Onsager's bound for 50 line charges in an anisotropic harmonic trap

50 classical line charges (or point vortices) move in a plane: 40 of kind A (charge q = 1) and 10 of kind B (charge q = 2). A pair at distance r has the energy −qq′ ln r, and the trap gives each particle q(x² + 9y²)/2. Enclose the lowest energy E₀.

Bounds are rounded outwards (lower ones down, upper ones up). Gaps come from the printed bounds.

Onsager's idea is to smear each charge over a disc of radius a. By Newton's theorem that can only lower the repulsions, and it adds the self-energy q²(1/8 − ½ ln a). The result is a charged fluid, whose energy is convex in its density, so it can't lie below the fluid's equilibrium.

The fluid. A uniform ellipse with charge Q = 60 and semi-axes X, Y has the inner field 2Q(x/X, y/Y)/(X + Y). To cancel the trap it needs X(X + Y) = 120 and Y(X + Y) = 40/3. So (X + Y)² = 400/3, X = 10.3923 and Y = 1.1547. Its energy is Q²[3/8 − ½ ln((X + Y)/2)] = 3600[3/8 − ¼ ln(100/3)] = −1805.9021.

Smearing also raises a particle's trap energy by (5/4)qa². The two costs are least at a² = (1/5)q, when the disc has the fluid's density, and then total q²(3/8 − ½ ln a). The table uses the unrounded a.
kind | a | cost each | cost in all
A | 0.4472 | 0.777359 | 31.0944
B | 0.6325 | 2.416291 | 24.1629
Subtracting 55.2573 gives E₀ ≥ −1861.160.

The best of 300 numerical descents gives −1861.160 ≤ E₀ ≤ −1860.692. Smearing adds 4.000 to each of its second moments Σqx², which the table compares with the fluid's.
axis | fluid's edge | farthest particle | fluid's moment | crystal's | smeared crystal's
x | 10.39 | 9.82 | 1620 | 1615 | 1619
y | 1.15 | 0.82 | 20.00 | 16.12 | 20.12

Overlapping discs account for 9.6% of the gap (uncertified, from unrounded values): 55 AA pairs within 0.89, the closest at 0.72 (4.0%); 29 AB pairs within 1.08, the closest at 0.91 (4.8%) and 3 BB pairs within 1.26, the closest at 1.11 (0.8%). The rest is the smeared crystal's energy above the fluid's. Relative to Σq² = 80, the gap is 0.59%. Other shapes, each at its best size, do no better:
smearing | lower bound | gap
hollow rings | −1865.03 | 5.4%
Gaussian clouds | −1862.71 | 2.5%
discs of one radius, 0.516 | −1862.34 | 2.1%